Lowest level of an undecomino with hard, free and attractive walls

· A · ·
B C D E
F G H ·
I J K ·

In the union of these 11 unit squares, a particle has the energy ∫|∇ψ|² + ∮αψ², so that ∂ψ/∂n + αψ = 0 on the boundary. Here α = −1 along the top of B, the right of HK and the right of E; α = 0 (free, or Neumann) along the left of A, the right of A and the bottom of E; and α = ∞ (hard, ψ = 0) on every other wall. Bound the lowest eigenvalue λ, in the continuum, and decide its sign. Also bound s = ∫ψ² over the walls with α = −1, for the normalized ground state.

Bounds are rounded outwards (lower ones down, upper ones up). Gaps and the bounds on s come from the printed numbers.

Along a straight run of squares, the energy per unit probability is at least the lowest level of an interval with the same length and end coefficients.

direction | runs | length | α at the ends | level ≥
along x | A | 1 | 0, 0 | 0
along x | BCDE | 4 | −1, ∞ | −0.999
along x | FGH, IJK | 3 | −1, ∞ | −0.990
along y | ACGJ | 4 | ∞, ∞ | 0.616
along y | BFI | 3 | −1, ∞ | −0.990
along y | DHK | 3 | ∞, ∞ | 1.096
along y | E | 1 | 0, ∞ | 2.467

No square's two runs are cheaper than B's, so slicing gives λ ≥ −1.989.

From above, try a piecewise bilinear ψ with these corner values:

 ·  0  0  ·  ·
 0  3  0  0  0
 0  4  8 11  9
 0  3  8 20  ·
 0  0  0  0  ·

Summed over A to K, ∫|∇ψ|² = (36 + 76 + 172 + 564 + 610 + 76 + 124 + 540 + 36 + 244 + 1536)/6 = 669 and ∫ψ² = (36 + 148 + 580 + 1092 + 1204 + 148 + 1252 + 5220 + 36 + 388 + 2496)/36 = 350. The integral of ψ² is 1231/3 where α = −1. So λ ≤ 388/525 ≤ 0.7391.

Hersch's method gives each shared edge its own number p, and adds p∫ψ² over that edge to the energy on one side and −p∫ψ² on the other, which changes nothing in total. Each square then separates into intervals with these Robin coefficients at their ends (α at walls), and λ is at least the lowest square's level. The table gives each interval's two coefficients and its ground state, with rounded constants and coordinates measured within the square, and adds up the exact levels, each rounded down.

square | x ends: ground state | y ends: ground state | level ≥
A | (0, 0): 1 | (−0.88, ∞): sin(0.593(1−y)) | 0.351
B | (∞, −0.32): sin(1.34x) | (0, −1): cosh(1.20y) | 1.783 − 1.440 = 0.343
C | (0.32, −0.29): sinh(0.249x + 1.0) | (−0.21, 0.88): cos(0.628y + 0.32) | −0.063 + 0.394 = 0.331
D | (0.29, 0.81): cos(0.979x − 0.29) | (−1.2, ∞): sinh(0.790(1−y)) | 0.958 − 0.625 = 0.333
E | (−0.81, −1): cosh(1.46x − 0.62) | (0, ∞): cos(πy/2) | −2.136 + 2.467 = 0.331
F | (∞, −1.08): sinh(0.494x) | (0.71, 0): cos(0.755(1−y)) | −0.244 + 0.569 = 0.325
G | (1.08, −0.72): sinh(0.611x + 0.64) | (0.56, 0.21): cos(0.836y − 0.59) | −0.374 + 0.699 = 0.325
H | (0.72, −1): cosh(1.05x + 0.84) | (0.51, 1.2): cos(1.19y − 0.40) | −1.096 + 1.422 = 0.326
I | (∞, −1.16): sinh(0.704x) | (∞, −0.71): sin(0.906y) | −0.496 + 0.821 = 0.325
J | (1.16, −0.97): sinh(0.939x + 1.1) | (∞, −0.56): sin(1.10y) | −0.883 + 1.209 = 0.326
K | (0.97, −1): cosh(1.00x + 2.0) | (∞, −0.51): sin(1.15y) | −1.010 + 1.333 = 0.323

Hence λ ≥ 0.323, set by K. Subdividing tightens this. Each row below uses the optimal p on its grid for the lower bound, and Rayleigh–Ritz with piecewise biquadratic functions for the upper one. The best trial state's kinetic energy is 1.99. Graded parts grow as 1:3:5:… from both ends.

parts per side | numbers p | functions | lower | upper | gap/kinetic energy | time
1 | 14 | 40 | 0.328 | 0.450 | 6.1% | 5 ms
2 equal | 72 | 170 | 0.376 | 0.432 | 2.8% | 10 ms
4 graded | 320 | 694 | 0.403 | 0.423 | 1.0% | 30 ms
8 graded | 1344 | 2798 | 0.4137 | 0.4197 | 0.30% | 80 ms
16 graded | 5504 | 11230 | 0.4170 | 0.4191 | 0.11% | 0.5 s

The attraction is too weak to pull λ below zero, which the printed certificate is the first to prove.

If α = −1 is changed to β, the old ground state shows that the new level is at most 0.4191 + (β + 1)s.

β | lower | upper | hence
−1.5 | −0.6231 | −0.6206 | s ≤ 2.09
−1.1 | 0.2494 | 0.2524 | s ≤ 1.70
−0.9 | 0.5637 | 0.5672 | s ≥ 1.44
−0.5 | 0.9933 | 0.9986 | s ≥ 1.14

The best biquadratic trial state has s = 1.57, with 91.2% along the right of HK, 7.8% along the right of E and 1.0% along the top of B.